Ising network of seven spins with a uniform cavity mode

With Pauli matrices X, Y, Z, and no cut-off on the quanta, whose energy is the unit,
H = h + a†a + gV(a + a†), g = 0.2,
h = 0.5(X₁ + X₂ + X₃ + X₄ + X₅ + X₆ + X₇) + 0.25(Z₁Z₂ + Z₁Z₆ + Z₂Z₃ + Z₂Z₇ + Z₃Z₄ + Z₄Z₅ + Z₅Z₆ + Z₅Z₇),
V = Z₁ + Z₂ + Z₃ + Z₄ + Z₅ + Z₆ + Z₇.
Enclose the lowest energy E.

Bounds are rounded outwards (lower ones down, upper ones up). Gaps come from the printed numbers.

h has the lowest level −3.75077. With |A|² = A†A, dropping |a + gV|² leaves h − 0.04V² ≥ −3.948, where
V² = 7 + 2(Z₁Z₂ + Z₁Z₃ + Z₁Z₄ + Z₁Z₅ + Z₁Z₆ + Z₁Z₇ + Z₂Z₃ + Z₂Z₄ + Z₂Z₅ + Z₂Z₆ + Z₂Z₇ + Z₃Z₄ + Z₃Z₅ + Z₃Z₆ + Z₃Z₇ + Z₄Z₅ + Z₄Z₆ + Z₄Z₇ + Z₅Z₆ + Z₅Z₇ + Z₆Z₇).
The bound ignores the commutators
C = [h, V] = −i(Y₁ + Y₂ + Y₃ + Y₄ + Y₅ + Y₆ + Y₇),
D = [V, C] = −2(X₁ + X₂ + X₃ + X₄ + X₅ + X₆ + X₇),
C†C = 7 + 2(Y₁Y₂ + Y₁Y₃ + Y₁Y₄ + Y₁Y₅ + Y₁Y₆ + Y₁Y₇ + Y₂Y₃ + Y₂Y₄ + Y₂Y₅ + Y₂Y₆ + Y₂Y₇ + Y₃Y₄ + Y₃Y₅ + Y₃Y₆ + Y₃Y₇ + Y₄Y₅ + Y₄Y₆ + Y₄Y₇ + Y₅Y₆ + Y₅Y₇ + Y₆Y₇).

Eigenstates have ⟨[H, Va]⟩ = ⟨(C − V)a − gV²⟩ = 0. Adding cg times this and its adjoint turns the square into |a + g(1 − c)V − gcC|², and leaves h − g²[(1 + c²)V² − c(1 − c)D + c²C†C]. Its lowest level, a lower bound on E for any c, is at least −3.893 at c = 0.15, −3.885 at 0.2, −3.883 at 0.25, −3.886 at 0.3 and −3.908 at 0.4 (near the best of eleven values tried, 50 ms in all). For c = 0.25 the operator is
h − 0.0425V² + 0.0075D − 0.0025C†C = −0.315 + 0.485(X₁ + X₂ + X₃ + X₄ + X₅ + X₆ + X₇) − 0.005(Y₁Y₂ + Y₁Y₃ + Y₁Y₄ + Y₁Y₅ + Y₁Y₆ + Y₁Y₇ + Y₂Y₃ + Y₂Y₄ + Y₂Y₅ + Y₂Y₆ + Y₂Y₇ + Y₃Y₄ + Y₃Y₅ + Y₃Y₆ + Y₃Y₇ + Y₄Y₅ + Y₄Y₆ + Y₄Y₇ + Y₅Y₆ + Y₅Y₇ + Y₆Y₇) + 0.165(Z₁Z₂ + Z₁Z₆ + Z₂Z₃ + Z₂Z₇ + Z₃Z₄ + Z₄Z₅ + Z₅Z₆ + Z₅Z₇) − 0.085(Z₁Z₃ + Z₁Z₄ + Z₁Z₅ + Z₁Z₇ + Z₂Z₄ + Z₂Z₅ + Z₂Z₆ + Z₃Z₅ + Z₃Z₆ + Z₃Z₇ + Z₄Z₆ + Z₄Z₇ + Z₆Z₇).

The adiabatic bound works with the coordinate q = (a + a†)/2 instead. The zero-point energy of an oscillator of frequency κ gives a†a ≥ (1 − κ²)q² − (1 − κ)/2, and what is left can be minimized at each q. The lowest level of h + 0.4qV is concave in q, so it lies above its chords, and its slope is at most 2.8 in size. At q = 0, ±0.2, …, ±1.6 it is at least −3.751, −3.77, −3.826, −3.918, −4.047, −4.212, −4.413, −4.647, −4.915. With κ = 0.6 the worst piece is −3.751 − 0.095q + 0.64q² − 0.2, at q ≈ 0.074, so E ≥ −3.955. A finer and wider grid gives −3.902 at κ = 0.7, and a coherent state at q = 0 gives E ≤ −3.750.

Ritz gives −3.820 with 1 quantum, −3.8303 with 2 and −3.832098 with 4. From below, E ≥ x if every 128×128 pivot Fₙ = h + n − x − (n + 1)g²VFₙ₊₁⁻¹V is positive, where a completed square shows Fₙ ≥ n/2 for large n. With that and Ritz at 19 quanta, E is in [−3.8321341, −3.8321340] (0.2 s). Relative to the shift from h's level (≈ 0.0814) the gaps are 142% (square), 62% (commutator) and 86% (adiabatic).

uncertified means | h | V² | D | C†C
lowest level at c = 0 | −3.72 | 5.79 | 13.30 | 7.81
at c = 0.25 | −3.72 | 5.71 | 13.26 | 7.89
Ritz state, with ⟨a†a⟩ ≈ 0.050 | −3.68 | 5.21 | 12.98 | 9.66

As g varies, with the lower bounds on the left:
g | square | commutator (c) | adiabatic (κ) | E | coherent state
0.05 | −3.762 | −3.758 (0.25) | −3.759 (0.985) | [−3.756, −3.755] | −3.750
0.1 | −3.795 | −3.780 (0.25) | −3.781 (0.94) | [−3.769, −3.768] | −3.750
0.15 | −3.855 | −3.819 (0.25) | −3.826 (0.85) | [−3.793, −3.792] | −3.750
0.2 | −3.948 | −3.883 (0.25) | −3.902 (0.7) | [−3.833, −3.832] | −3.750
0.3 | −4.371 | −4.249 (0.2) | −4.235 (0.15) | [−4.050, −4.049] | −3.776
0.4 | −6.508 | −6.486 (0.05) | −6.861 (0.05) | [−6.395, −6.394] | −6.366